The vorticity at which a superconducting disc nucleates in a non-uniform field

The linearized Ginzburg–Landau operator H = (−i∇ − A)² + 4r² acts on the continuum disc r < 1, with ∂ψ/∂r = 0 at r = 1. The field is B = 4 − 4r², plus a line of 2/3 flux quanta at the centre, where ψ vanishes, so A_φ = (2/3)/r + 2r − r³. Which angular factor e^(imφ) has the lowest level E, and what is E?

Bounds, including those on the potential, are rounded outwards (lower ones down, upper ones up). Gaps come from the printed numbers.

The enclosed flux is Φ = 2/3 + 2r² − r⁴ quanta, and sector m has the potential (m − Φ)²/r² + 4r². Since 2/3 ≤ Φ ≤ 5/3, any m < 0 or m > 2 has a higher potential everywhere than the nearer of those two, and can't be lowest. Put x = r² and write the radial function as r^|m − 2/3| f(x). For f > 0 obeying the boundary conditions, a sector's lowest level lies within the range of Hf/f (Barta). When its numerator and denominator are expanded in x^j(1 − x)^(n − j), with n the larger degree, Hf/f is a weighted mean of the ratios of their coefficients. Numerical solutions suggest separating the sectors at 4.1.

The potential alone exceeds 5.8 for m = 0.

m = 1: Hf = [−12x f″ − 16f′ − (4 − 26x + 12x² − 3x³)f]/3, with f′(1) = −(1/6)f(1).
  f = 8 − 3x + x², f′ = −3 + 2x,
  Hf/f = (16 + 164x − 178x² + 86x³ − 21x⁴ + 3x⁵)/(24 − 9x + 3x²).
The ratios are 16/24 ≈ 0.67, 244/111 ≈ 2.20, 638/207 ≈ 3.08, 696/195 ≈ 3.57, 353/93 ≈ 3.80, 70/18 ≈ 3.89, all below 4.1.

m = 2: Hf = [−12x f″ − 28f′ − (16 − 32x + 12x² − 3x³)f]/3, with f′(1) = −(2/3)f(1).
  f = 15 − 16x + 9x² − 2x³, f′ = −16 + 18x − 6x²,
  Hf/f = (208 + 16x − 524x² + 557x³ − 220x⁴ + 51x⁵ − 6x⁶)/(45 − 48x + 27x² − 6x³).
The ratios are 208/45 ≈ 4.62, 1264/222 ≈ 5.69, 2676/462 ≈ 5.79, 2781/522 ≈ 5.33, 1587/339 ≈ 4.68, 514/120 ≈ 4.28, 82/18 ≈ 4.56, all above 4.1.

So the ground state has m = 1. Polynomials fitted to flatten Hf/f about the numerical energies, checked exactly, for it and for m = 2, which lies about 2.06 higher:
degree | E ≥ | E ≤ | m = 2 level ≥ | ≤ | E's gap/splitting | seconds
3 | 2.72 | 3.05 | 4.61 | 5.27 | 0.16 | 0.01
4 | 2.876 | 2.922 | 4.916 | 5.010 | 0.022 | 0.01
6 | 2.90064 | 2.90126 | 4.9644 | 4.9657 | 3.0e-4 | 0.02
8 | 2.9009561 | 2.9009612 | 4.9650177 | 4.9650275 | 2.5e-6 | 0.03

The candidate sectors' lowest levels are about 7.166 (m = 0), 2.901 (m = 1) and 4.965 (m = 2). The commutator bound H ≥ B + 4r² would claim 4, which is false here: it omits a boundary term.

The lowest sector as B is scaled, with the flux line fixed:
factor | m | lower | upper
0.3 | 1 | 2.7439 | 2.7440
0.55 | 1 | 2.6961 | 2.6962
0.85 | 1 | 2.7916 | 2.7917
1 | 1 | 2.9009 | 2.9010
1.1 | 1 | 2.9963 | 2.9964
So E is lower at factor 0.55 than at 0.3, although the field is stronger.